Bottom of the lowest band, from local energies, in a face-centred cubic lattice with space group Fd3̄m

A particle in the infinite continuum has H = −∇² + V, where

V = 2.5 C₁ + 0.8 C₂
C₁ = sin(x + y) sin z + cos(x − y) cos z
C₂ = cos(2x + 2y) − cos(2x − 2y) + cyclic

Lengths are in units of a/2π and energies of (2πħ/a)²/2m, for a cube of side a. Reciprocal vectors G = (h, j, l) have integer entries that are all even or all odd, and |G|² = h² + j² + l². Bound the least energy E₀, which is measured from V's mean. “+ cyclic” adds the two images, under x → y → z → x, of all the terms before it in its sum.

Bounds are rounded outwards (lower ones down, upper ones up). Percentages come from the printed numbers.

Term by term V ≥ −(2.5×2 + 0.8×6) = −9.8, and subdividing the cell proves V ≥ v = −8.34. To improve on E₀ ≥ −8.34, write H = (∇ + ∇S)†·(∇ + ∇S) + ε, with S real and periodic. Here ε = V + ∇²S − |∇S|² is the local energy of exp(−S). The first term is nonnegative and annihilates exp(−S), so min ε ≤ E₀ ≤ max ε (Barta).

Build S from C₁ and C₂. Each symmetrized wave C below has −∇²C = tC, so its coefficient in ∇Cᵢ·∇Cⱼ is that in CᵢCⱼ times (tᵢ + tⱼ − t)/2.

wave | t | size at most
C₁ | 3 | 2
C₂ | 8 | 6
C₃ = cos(3x + y + z) + cos(3x + y − z) + cos(3x − y + z) − cos(3x − y − z) + cyclic | 11 | 12
C₄ = cos 2x cos 2y cos 2z | 12 | 1
C₅ = cos 4x + cos 4y + cos 4z | 16 | 3
C₆ = cos(3x + 3y + z) − cos(3x + 3y − z) + cos(3x − 3y + z) + cos(3x − 3y − z) + cyclic | 19 | 12
C₇ = cos 4x sin 2y sin 2z + cyclic | 24 | 3
C₈ = cos(4x + 4y) + cos(4x − 4y) + cyclic | 32 | 6

C₁² = 1/2 − (1/4) C₂ + (1/2) C₄, so |∇C₁|² = 3/2 + (1/4) C₂ − (3/2) C₄
C₁C₂ = −(3/2) C₁ + (1/2) C₃ − (1/4) C₆, so ∇C₁·∇C₂ = −6 C₁ + C₆
C₂² = 3 − 2 C₂ − 2 C₅ − 4 C₇ + (1/2) C₈, so |∇C₂|² = 24 − 8 C₂ + 16 C₇ − 4 C₈

For S = s₁C₁ + s₂C₂, ε has mean −1.5 s₁² − 24 s₂², and its terms include C₁ times 2.5 − 3 s₁ + 12 s₁s₂ and C₂ times 0.8 − 8 s₂ − 0.25 s₁² + 8 s₂².

The coefficients 5/6 and 0.1 would make ∇²S cancel V. Tuned for a term-by-term estimate, S = 0.95 C₁ + 0.031 C₂ gives
ε = −1.376814 + 0.0034 C₁ + 0.334063 C₂ + 1.35375 C₄ − 0.0589 C₆ − 0.015376 C₇ + 0.003844 C₈.
The waves add up to at most 4.141 in size, so E₀ ≥ −5.52.

Tuned for the true minimum, S = 0.51 C₁ + 0.095 C₂ gives
ε = −0.60675 + 1.5514 C₁ + 0.047175 C₂ + 0.39015 C₄ − 0.0969 C₆ − 0.1444 C₇ + 0.0361 C₈.
Subdivision proves −2.67 ≤ ε ≤ 1.2 everywhere.

Since min ε is concave in S, it can be maximized numerically, and then proved by subdivision. The listed waves join S in order of their terms' sizes in the last ε above. The shortfall is measured from the upper end of −1.7572 ≤ E₀ ≤ −1.7571, which Ritz's method and a Schur complement give in 850 fully symmetric functions (the ground state is positive, so it has that symmetry).

waves in S | rounded coefficients of C₁, C₂ | E₀ ≥ | relative shortfall | time
C₁ and C₂ | 0.51, 0.095 | −2.668 | 52% | 1.1 s
+ C₆, C₇ | 0.64, 0.11 | −2.100 | 20% | 0.6 s
+ C₃, C₄, C₅, C₈ | 0.86, 0.074 | −1.997 | 14% | 0.7 s
+ 8 more from the previous row's ε | 1.0, 0.07 | −1.828 | 4.0% | 1.0 s

Add one wave to C₁ and C₂ and optimize again. C₃ with a rounded coefficient of −0.017 gives E₀ ≥ −2.536 (removing 14% of the shortfall), C₄ with 0.12 gives −2.331 (37%), C₅ with −0.013 gives −2.577 (10%), C₆ with −0.0079 gives −2.129 (59%), C₇ with −0.020 gives −2.377 (32%) and C₈ with 0.0040 gives −2.633 (3.8%).

Second-order perturbation theory gives −2.5²×(1/2)/3 − 0.8²×3/8 ≈ −1.282, which is provably too high, by about 27% of |E₀|.